An interlayer exciton in a magnetic field

The carriers' planes are d = 5 apart, so v = 1/√(r² + 25). In excitonic units the relative motion in the continuum plane has H = −½∇² + V, with V = −v + 0.125r² for equal masses and zero pseudomomentum in a field B = 1. Enclose E, the lowest level with angular momentum m = 3.

Bounds are rounded outwards (lower ones down, upper ones up), and coefficients so as to lower each tangent and raise the parabola. Gaps and percentages come from the printed numbers.

On radial functions, with measure r dr, H = −½(d²/dr² + (1/r)d/dr) + 4.5/r² + V. Near 0, v ≈ 0.2 − 0.004r², and far out v ≈ 1/r − 12.5/r³. Since V ≥ −1/r, the Coulomb level with no nodes, n = 7/2, gives E ≥ −1²/(2·3.5²) = −2/49. V is convex in 1/r, so it lies above its tangent at r = 2.6, 2.395 − 4.493/r. Hence E ≥ 2.395 − 4.493²/(2·3.5²) ≥ 1.571. V is concave in r², so it lies below the parabola −0.194 + 0.1276r² that touches at r = 2.9. Its frequency is ω = √0.2552, so E ≤ −0.194 + 4ω ≤ 1.827.

The positive function ψ = r³ (r + 130)^(8710) exp(−67r) has
  Hψ/ψ = V − 2244.5 + 583804.5/(r + 130) − 37927695/(r + 130)².
Interval arithmetic shows that this exceeds 1.817 everywhere, so by Barta's theorem E does too.
Some values, each from the unrounded v:
r | r·v | V | tangent | parabola | Hψ/ψ
0.08 | 0.0160 | −0.199 | −53.8 | −0.193 | 1.86
0.3 | 0.0599 | −0.188 | −12.6 | −0.183 | 1.86
0.7 | 0.139 | −0.137 | −4.02 | −0.131 | 1.85
1 | 0.196 | −0.0711 | −2.10 | −0.0664 | 1.84
2 | 0.371 | 0.314 | 0.149 | 0.316 | 1.83
3 | 0.514 | 0.954 | 0.897 | 0.954 | 1.82
4 | 0.625 | 1.84 | 1.27 | 1.85 | 1.84
7 | 0.814 | 6.01 | 1.75 | 6.06 | 2.09
10 | 0.894 | 12.4 | 1.95 | 12.6 | 2.86

Temple's E ≥ ⟨H⟩ − variance/(ρ − ⟨H⟩) needs a floor ρ under all but one level of m = 3. The tangent at r = 3, with n = 9/2, gives 3.248 − 6.887²/(2·4.5²) ≥ 2.076. Counting nodes in a staircase below V gives ρ = 2.794. The trial φ = r³ (1 + 1.7r)exp(−1.7r) has Hφ = r³ (11.56 − 2.4565r)exp(−1.7r) + Vφ, so ⟨H⟩ ≈ 0.96333 − 0.17350 + 1.11015 = 1.89998, the first term being kinetic, with variance 0.171. Subtracting 0.171/0.894 gives E ≥ 1.70.

Lehmann's and Ritz's bounds from r³ (1 + αr)exp(−αr), with a geometric sequence of α chosen afresh in each row. The moments (uncertified) are Ritz's, and the variance is that of the mixture with the highest Temple bound. Gaps are relative to the last ⟨v⟩.
functions | first α | ratio | ⟨r⟩ | ⟨v⟩ | variance | lower | upper | gap/⟨v⟩ | seconds, given the α
1 | 1.7 | – | 2.83 | 0.173 | 0.17 | 1.70 | 1.90 | 1.1 | 0.005
2 | 2 | 1.2 | 2.78 | 0.174 | 0.054 | 1.791 | 1.848 | 0.33 | 0.007
3 | 2.3 | 1.2 | 2.72 | 0.175 | 0.028 | 1.809 | 1.832 | 0.13 | 0.008
5 | 2 | 1.2 | 2.72 | 0.175 | 0.019 | 1.8187 | 1.8271 | 0.048 | 0.009
8 | 2 | 1.2 | 2.73 | 0.175 | 7.1e-4 | 1.82446 | 1.82506 | 0.0034 | 0.01
12 | 0.9 | 1.2 | 2.73 | 0.175 | 1.0e-4 | 1.824868 | 1.824930 | 3.5e-4 | 0.02
17 | 0.5 | 1.2 | 2.73 | 0.175 | 9.6e-6 | 1.8249172 | 1.8249256 | 4.8e-5 | 0.02

So 1.8249172 ≤ E ≤ 1.8249256. Half of the variance comes from r < 4.3 with one function, and from r < 6.0 with 17. Relative to ⟨v⟩, the earlier lower bounds fall short of the best upper one by 1070% (Coulomb), 145% (tangent) and 4.5% (Barta).

Some low levels:
m, level | tangent | parabola | lower | upper
0, 1 | 0.0536 | 0.3077 | 0.30714 | 0.30716
1, 1 | 0.56 | 0.8147 | 0.81362 | 0.81363
0, 2 | 0.56 | 1.3207 | 1.31882 | 1.31896
2, 1 | 1.065 | 1.3207 | 1.31950 | 1.31953
1, 2 | 1.065 | 1.827 | 1.82373 | 1.82395
0, 3 | 1.065 | 2.332 | 2.3267 | 2.3283
So 2p lies at least 0.505 below 2s.